Order of two Bloch levels at S in a rectangular lattice with plane group p2mm

A particle in the infinite continuum has H = −∇² + V, with

V = 0.1 C₁ − 0.1 C₂
C₁ = cos x
C₂ = cos x cos y

The coordinates are the phases bᵢ·r of the cell's reciprocal basis, so ∇² = ∂x² + 1.5∂y², with energies in units of ħ²b₁²/2m. Reciprocal vectors G = (h, j) have integer entries, and |G|² = h² + 1.5j².

At Bloch vector k = (1/2, 1/2), sector A is even under (x, y) → (−x, y) and (x, −y). Sector B is odd under (−x, y) and (x, −y). Bound their lowest levels, E_A and E_B, and Δ = E_B − E_A.

Bounds are rounded outwards (lower ones down, upper ones up). Percentages and bounds on Δ come from the printed numbers.

Term by term, V ≥ v = −(0.1×1 + 0.1×1) = −0.2.

Sector A has symmetrized waves of kinetic energy 0.625, 2.625, 3.625, …, of which six are needed.

function | kinetic energy t | mean square
f₁ = cos(x/2) cos(y/2) | 0.625 | 1/4
f₂ = cos(3x/2) cos(y/2) | 2.625 | 1/4
f₃ = cos(x/2) cos(3y/2) | 3.625 | 1/4
f₄ = cos(3x/2) cos(3y/2) | 5.625 | 1/4
f₅ = cos(5x/2) cos(y/2) | 6.625 | 1/4
f₆ = cos(5x/2) cos(3y/2) | 9.625 | 1/4

C₁f₁ = (1/2) f₁ + (1/2) f₂
C₂f₁ = (1/4) f₁ + (1/4) f₂ + (1/4) f₃ + (1/4) f₄
Vf₁ = 0.025 f₁ + 0.025 f₂ − 0.025 f₃ − 0.025 f₄
C₁f₂ = (1/2) f₁ + (1/2) f₅
C₂f₂ = (1/4) f₁ + (1/4) f₃ + (1/4) f₅ + (1/4) f₆
Vf₂ = 0.025 f₁ − 0.025 f₃ + 0.025 f₅ − 0.025 f₆

So f₁ has energy θ = 0.625 + 0.025 = 0.65, and squared couplings (after normalization) w₂ = 0.025² = 0.000625, w₃ = 0.025² = 0.000625 and w₄ = 0.025² = 0.000625. Orthogonal to f₁ and f₂, H ≥ t + v ≥ 3.625 − 0.2 = 3.425. So E = 0.6493 is a lower bound if the Schur complement of H − E on f₁ and f₂ is nonnegative. Each other function lowers that by at most the product of its couplings over t + v − E, which leaves 1/4 × [[a, b], [b, c]], with
a = 0.0007 − 0.000625/2.7757 − 0.000625/4.7757 ≥ 0.00034
c = 1.9757 − 0.000625/2.7757 − 0.000625/5.7757 − 0.000625/8.7757 ≥ 1.97529
|b| = |0.025 − 0.000625/2.7757| ≤ 0.02478
As a > 0 and ac ≥ b², E_A ≥ 0.6493. From above, f₁ + u f₂ has energy (0.65 + 0.05 u + 2.625 u²)/(1 + u²), and u = −0.013 gives E_A ≤ 0.6497.

Sector B starts at t = 0.625, 2.625, 3.625, …, of which six are needed.

function | t | mean square
g₁ = sin(x/2) sin(y/2) | 0.625 | 1/4
g₂ = sin(3x/2) sin(y/2) | 2.625 | 1/4
g₃ = sin(x/2) sin(3y/2) | 3.625 | 1/4
g₄ = sin(3x/2) sin(3y/2) | 5.625 | 1/4
g₅ = sin(5x/2) sin(y/2) | 6.625 | 1/4
g₆ = sin(5x/2) sin(3y/2) | 9.625 | 1/4

C₁g₁ = −(1/2) g₁ + (1/2) g₂
C₂g₁ = (1/4) g₁ − (1/4) g₂ − (1/4) g₃ + (1/4) g₄
Vg₁ = −0.075 g₁ + 0.075 g₂ + 0.025 g₃ − 0.025 g₄
C₁g₂ = (1/2) g₁ + (1/2) g₅
C₂g₂ = −(1/4) g₁ + (1/4) g₃ − (1/4) g₅ + (1/4) g₆
Vg₂ = 0.075 g₁ − 0.025 g₃ + 0.075 g₅ − 0.025 g₆

Here θ = 0.625 − 0.075 = 0.55, and w₂ = 0.075² = 0.005625, w₃ = 0.025² = 0.000625 and w₄ = 0.025² = 0.000625. Keeping g₁ and g₂, with E = 0.5469 below 3.625 − 0.2:
a = 0.0031 − 0.000625/2.8781 − 0.000625/4.8781 ≥ 0.00275
c = 2.0781 − 0.000625/2.8781 − 0.005625/5.8781 − 0.000625/8.8781 ≥ 2.07685
|b| = |0.075 + 0.000625/2.8781| ≤ 0.07522
As a > 0 and ac ≥ b², E_B ≥ 0.5469. From above, g₁ + u g₂ has energy (0.55 + 0.15 u + 2.625 u²)/(1 + u²), and u = −0.036 gives E_B ≤ 0.5473.

So far −0.1028 ≤ Δ ≤ −0.102, which already puts B lower. Now let P project on a sector's n functions of least kinetic energy, listed above or not. Ritz's upper bound ignores the rest. Schur's lower bound keeps the couplings to them, but lowers V to −0.2 among them. Aronszajn's lowers W = V + 0.2 ≥ 0 to WP(PWP)⁻¹PW, and also bounds the second level, which Temple's inequality needs.

sector | n | Ritz (upper) | Schur | Aronszajn | Temple | (upper − best lower)/splitting | time
A | 1 | 0.65000 | 0.64929 | 0.64929 | 0.64894 | 0.69% | 3 ms
A | 3 | 0.64949 | 0.64935 | 0.64935 | 0.64917 | 0.14% | 3 ms
A | 7 | 0.64936061 | 0.64936060 | 0.64936060 | 0.64936057 | 9.8×10⁻⁶% | 3 ms
B | 1 | 0.5500 | 0.5466 | 0.5467 | 0.5464 | 3.2% | 3 ms
B | 3 | 0.54708 | 0.54693 | 0.54693 | 0.54675 | 0.15% | 3 ms
B | 7 | 0.54694272 | 0.54694271 | 0.54694271 | 0.54694268 | 9.8×10⁻⁶% | 3 ms

Hence −0.10241790 ≤ Δ ≤ −0.10241788, and B is lower. Among all the levels at this k (uncertified), E_A is band 3 and E_B is band 1.

First-order perturbation theory gives Δ = −0.1. Second order gives 0.65 − 0.000625/2 − 0.000625/3 − 0.000625/5 ≈ 0.64935417 for A, which is provably too low, by about 0.0063% of |Δ|. For B it gives 0.55 − 0.005625/2 − 0.000625/3 − 0.000625/5 ≈ 0.54685417, which is provably too low, by about 0.086% of |Δ|.

Against E_A ≈ 0.64936060, at n = 3 the Ritz value, 0.64948223, is 0.00012163 too high and the Schur bound, 0.64935555, is 0.00000505 too low. The omitted part of the state has mean kinetic energy 5.63 and mean potential −0.002 (uncertified), where the bound assumes −0.2. Giving every omitted function the least of their kinetic energies, 5.625, makes the Schur bound 0.64935553, which changes its error by under 5%.